Testing ten moments of four fermion modes

The c are fermion operators, and n = c†c. Does any state have these means?
  (a) ⟨n₁⟩ = 0.2, ⟨n₂⟩ = 0.74, ⟨n₃⟩ = 0.8, ⟨n₄⟩ = 0.06, ⟨n₁n₂⟩ = 0.04, ⟨n₃n₄⟩ = 0, ⟨c†₁c₂⟩ = 0.32, ⟨n₁c†₃c₄⟩ = −0.1, ⟨c†₁c†₃c₄c₂⟩ = −0.16, ⟨c†₁c†₄c₃c₂⟩ = 0
  (b) ⟨n₁⟩ = 0.55, ⟨n₂⟩ = 0.7, ⟨n₃⟩ = 0.35, ⟨n₄⟩ = 0.3, ⟨n₁n₂⟩ = 0.3, ⟨n₃n₄⟩ = 0.05, ⟨c†₁c₂⟩ = 0.05, ⟨n₁c†₃c₄⟩ = −0.1, ⟨c†₁c†₃c₄c₂⟩ = −0.15, ⟨c†₁c†₄c₃c₂⟩ = −0.3
  (c) ⟨n₁⟩ = 0.84, ⟨n₂⟩ = 0.2, ⟨n₃⟩ = 0.86, ⟨n₄⟩ = 0.8, ⟨n₁n₂⟩ = 0, ⟨n₃n₄⟩ = 0.16, ⟨c†₁c₂⟩ = −0.32, ⟨n₁c†₃c₄⟩ = 0.2, ⟨c†₁c†₃c₄c₂⟩ = 0.24, ⟨c†₁c†₄c₃c₂⟩ = 0
  (d) ⟨n₁⟩ = 0.3, ⟨n₂⟩ = 0.75, ⟨n₃⟩ = 0.4, ⟨n₄⟩ = 0.85, ⟨n₁n₂⟩ = 0.05, ⟨n₃n₄⟩ = 0.2, ⟨c†₁c₂⟩ = −0.25, ⟨n₁c†₃c₄⟩ = 0.2, ⟨c†₁c†₃c₄c₂⟩ = 0.15, ⟨c†₁c†₄c₃c₂⟩ = −0.1

(a) For A = x₁·n₁ + x₂·c†₁c₂ + x₃·c†₃c₄ + x₄·c†₄c₃ with real x, every state has ⟨A†A⟩ = xᵀMx ≥ 0 (the G condition). Here Mᵢⱼ is the real part of ⟨Oᵢ†Oⱼ⟩, for the operators O in A. The given means are real, so the adjoint of each operator has the same mean:
  M₁₁ = ⟨n₁⟩; M₁₂ = ⟨c†₁c₂⟩; M₁₃ = ⟨n₁c†₃c₄⟩; M₁₄ = ⟨n₁c†₃c₄⟩
  M₂₂ = ⟨n₂⟩ − ⟨n₁n₂⟩; M₂₃ = ⟨c†₁c†₄c₃c₂⟩; M₂₄ = ⟨c†₁c†₃c₄c₂⟩
  M₃₃ = ⟨n₄⟩ − ⟨n₃n₄⟩; M₃₄ = 0
  M₄₄ = ⟨n₃⟩ − ⟨n₃n₄⟩
With the given numbers, M = [[0.2, 0.32, −0.1, −0.1], [0.32, 0.7, 0, −0.16], [−0.1, 0, 0.06, 0], [−0.1, −0.16, 0, 0.8]]. No principal 2 × 2 minor is negative. Completing squares,
  50xᵀMx = (1/3)(−5x₁ + 3x₃)² + (1/15)(5x₁ + 48x₂ − 15x₄)² + (8x₂ + 5x₄)² − (913/5)x₂².

The squared forms are independent, so a negative coefficient makes xᵀMx negative for some x, and no state has these means. For example, A = 2n₁ − c†₁c₂ + 2c†₃c₄ demands 4⟨n₁⟩ + ⟨n₂⟩ + 4⟨n₄⟩ − 4⟨c†₁c₂⟩ − ⟨n₁n₂⟩ − 4⟨n₃n₄⟩ + 8⟨n₁c†₃c₄⟩ − 4⟨c†₁c†₄c₃c₂⟩ ≥ 0, but 4·0.2 + 0.74 + 4·0.06 − 4·0.32 − 0.04 + 8·(−0.1) = −0.34.

(b) With the given numbers, M = [[0.55, 0.05, −0.1, −0.1], [0.05, 0.4, −0.3, −0.15], [−0.1, −0.3, 0.25, 0], [−0.1, −0.15, 0, 0.3]]. Completing squares,
  20xᵀMx = (1/5)(−2x₁ − 6x₂ + 5x₃)² + (1/20)(−7x₁ + 4x₂ − 15x₄)² + (1/124)(31x₁ − 29x₄)² − (373/31)x₄².

No state has these means: A = 2c†₁c₂ + 2c†₃c₄ + c†₄c₃ demands 4⟨n₂⟩ + ⟨n₃⟩ + 4⟨n₄⟩ − 4⟨n₁n₂⟩ − 5⟨n₃n₄⟩ + 4⟨c†₁c†₃c₄c₂⟩ + 8⟨c†₁c†₄c₃c₂⟩ ≥ 0, but 4·0.7 + 0.35 + 4·0.3 − 4·0.3 − 5·0.05 + 4·(−0.15) + 8·(−0.3) = −0.1.

(c) With the given numbers, M = [[0.84, −0.32, 0.2, 0.2], [−0.32, 0.2, 0, 0.24], [0.2, 0, 0.64, 0], [0.2, 0.24, 0, 0.7]]. Completing squares,
  50xᵀMx = (1/8)(5x₁ + 16x₃)² + (2/5)(−8x₁ + 5x₂ + 6x₄)² + (1/515)(146x₁ + 103x₄)² − (23167/824)x₁².

No state has these means: A = n₁ + 2c†₁c₂ − c†₄c₃ demands ⟨n₁⟩ + 4⟨n₂⟩ + ⟨n₃⟩ + 4⟨c†₁c₂⟩ − 4⟨n₁n₂⟩ − ⟨n₃n₄⟩ − 2⟨n₁c†₃c₄⟩ − 4⟨c†₁c†₃c₄c₂⟩ ≥ 0, but 0.84 + 4·0.2 + 0.86 + 4·(−0.32) − 0.16 − 2·0.2 − 4·0.24 = −0.3.

(d) With the given numbers, M = [[0.3, −0.25, 0.2, 0.2], [−0.25, 0.7, −0.1, 0.15], [0.2, −0.1, 0.65, 0], [0.2, 0.15, 0, 0.2]]. Completing squares,
  20xᵀMx = (1/4)(4x₁ + 3x₂ + 4x₄)² + 2(x₁ − 4x₂ + 2x₃)² + (1/5)(14x₂ + 5x₃)² − (1189/20)x₂².

No state has these means: A = n₁ + c†₁c₂ − 2c†₄c₃ demands ⟨n₁⟩ + ⟨n₂⟩ + 4⟨n₃⟩ + 2⟨c†₁c₂⟩ − ⟨n₁n₂⟩ − 4⟨n₃n₄⟩ − 4⟨n₁c†₃c₄⟩ − 4⟨c†₁c†₃c₄c₂⟩ ≥ 0, but 0.3 + 0.75 + 4·0.4 + 2·(−0.25) − 0.05 − 4·0.2 − 4·0.2 − 4·0.15 = −0.1.